Replacing the long-range repulsion in a 10-dot piece of the triangular lattice by a short-range lower bound

The dots, with one orbital each, lie on a triangular grid:

 1   2   3
   4       5   6
     7   8   9
          10

The 14 nearest-neighbour bonds are 1–2–3, 5–6, 7–8–9–10, 1–4, 2–4, 3–5, 4–7, 5–8, 5–9, 6–9 and 8–10. The Hamiltonian is H = −t Σ hᵢⱼ + U Σ nᵢ↑nᵢ↓ + Σ Vᵢⱼnᵢnⱼ, where hᵢⱼ = Σσ (c†ᵢσ cⱼσ + h.c.) hops along a bond. Here t = 1 and U = 12, so energies are in units of t. The last sum has each pair of dots once. At r spacings apart, Vᵢⱼ is 3/r rounded to 0.01.

E₀ is the lowest energy of this finite extended Hubbard model with three electrons. How much of the repulsion can a short-range model keep, while staying below it as an operator?

Bounds are rounded outwards (lower ones down, upper ones up), and the uniform repulsion W is rounded down. Errors come from the printed numbers.

Up to one-body terms the repulsion is ½Σᵢⱼ Vᵢⱼnᵢnⱼ, with Vᵢᵢ = U. Its rows for inequivalent dots are:
dot 1: 12.00, 3.00, 1.50, 3.00, 1.13, 0.83, 1.50, 1.13, 0.87, 0.83
dot 2: 3.00, 12.00, 3.00, 3.00, 1.73, 1.13, 1.73, 1.50, 1.13, 1.00
dot 3: 1.50, 3.00, 12.00, 1.73, 3.00, 1.73, 1.50, 1.73, 1.50, 1.13
dot 5: 1.13, 1.73, 3.00, 1.50, 12.00, 3.00, 1.73, 3.00, 3.00, 1.73
dot 6: 0.83, 1.13, 1.73, 1.00, 3.00, 12.00, 1.13, 1.73, 3.00, 1.50
dot 9: 0.87, 1.13, 1.50, 1.13, 3.00, 3.00, 1.50, 3.00, 12.00, 3.00

Put xᵢ = nᵢ − ρᵢ, with ρ = (0.4, 0.29, 0.11, 0.29, 0.36, 0.34, 0.11, 0.36, 0.4, 0.34) rounded from the symmetry-averaged density of H's numerical ground state, so that Σxᵢ = 0; all eigenvalues below are on such neutral vectors. If V − W is positive semidefinite on them, dropping ½x·(V − W)x can only lower the energy. This is Onsager's argument, and it leaves the repulsion W and a one-body potential. The simpler model's ground state, tried in the full H, also gives an upper bound. A uniform on-site W can be as large as V's least eigenvalue, 7.834, whose charge pattern is (0.00, 0.29, −0.34, −0.29, 0.51, −0.18, 0.34, −0.51, 0.00, 0.18). With W = 7.83, the dropped term's mean in H's numerical ground state is spread over V's eigenvectors as follows.

eigenvalue v | ⟨x²⟩ along it | ½(v − 7.83)⟨x²⟩
7.834 | 0.2780 | 0.001
8.204 | 0.2862 | 0.054
8.463 | 0.3002 | 0.095
8.581 | 0.3052 | 0.115
9.086 | 0.3040 | 0.191
10.272 | 0.2110 | 0.258
10.686 | 0.1881 | 0.269
12.431 | 0.1420 | 0.327
15.469 | 0.0414 | 0.158

A small semidefinite program then chooses, for each of three ranges, a W that is positive semidefinite on neutral vectors and makes that mean nearly least, and V − W ⪰ 0 is checked exactly after rounding. The table has one entry of each symmetry class where some W isn't 0.

dot or pair | V | W on-site | W up to one bond | W up to two bonds
1 | 12.00 | 8.97 | 10.71 | 11.14
2 | 12.00 | 8.25 | 10.11 | 10.52
3 | 12.00 | 7.16 | 9.43 | 10.47
5 | 12.00 | 7.64 | 9.58 | 10.40
6 | 12.00 | 8.93 | 10.15 | 11.09
9 | 12.00 | 7.95 | 10.27 | 11.06
1–2 | 3.00 | 0 | 1.61 | 1.95
2–3 | 3.00 | 0 | 1.01 | 1.54
2–4 | 3.00 | 0 | 1.33 | 1.67
3–5 | 3.00 | 0 | 0.89 | 1.47
5–6 | 3.00 | 0 | 1.08 | 1.86
5–8 | 3.00 | 0 | 0.85 | 1.42
5–9 | 3.00 | 0 | 1.12 | 1.78
6–9 | 3.00 | 0 | 1.31 | 2.13
1–3 | 1.50 | 0 | 0 | 0.36
2–5 | 1.73 | 0 | 0 | 0.26
2–7 | 1.73 | 0 | 0 | 0.30
3–6 | 1.73 | 0 | 0 | 0.57
3–8 | 1.73 | 0 | 0 | 0.19
3–9 | 1.50 | 0 | 0 | 0.30
5–10 | 1.73 | 0 | 0 | 0.57
6–10 | 1.50 | 0 | 0 | 0.74

Each interacting model's energy is certified by Cholesky factorization in every spin sector, in about 0.06 s. The best determinant found gives −1.966, which is 0.599 above the last row's upper bound. Errors are measured from that bound, as shares of this correlation energy.

W | largest eigenvalue of V − W | dropped term's mean in H's state | Σ⟨nᵢ↑nᵢ↓⟩ in the simpler model | E₀ ≥ | E₀ ≤ | lower bound's error
none (Hartree) | 15.47 | 9.515 | 0.41 | −14.345 | 4.580 | 1967%
uniform on-site | 7.64 | 1.468 | 0.04 | −4.250 | −2.185 | 281%
on-site | 7.13 | 1.086 | 0.04 | −3.957 | −2.105 | 232%
up to one bond | 2.24 | 0.275 | 0.03 | −2.857 | −2.546 | 49%
up to two bonds | 0.29 | 0.087 | 0.03 | −2.653 | −2.564 | 15%
all of V | 0.00 | 0.000 | 0.03 | −2.566 | −2.565 | –

Cutting V off in the fluctuations x, while keeping the one-body potential, isn't safe. Taking U alone or U and the bonds' Vᵢⱼ as W leaves least eigenvalues of −4.17 and −4.14 in V − W, and gives energies of about 0.162 and −2.369, both above E₀.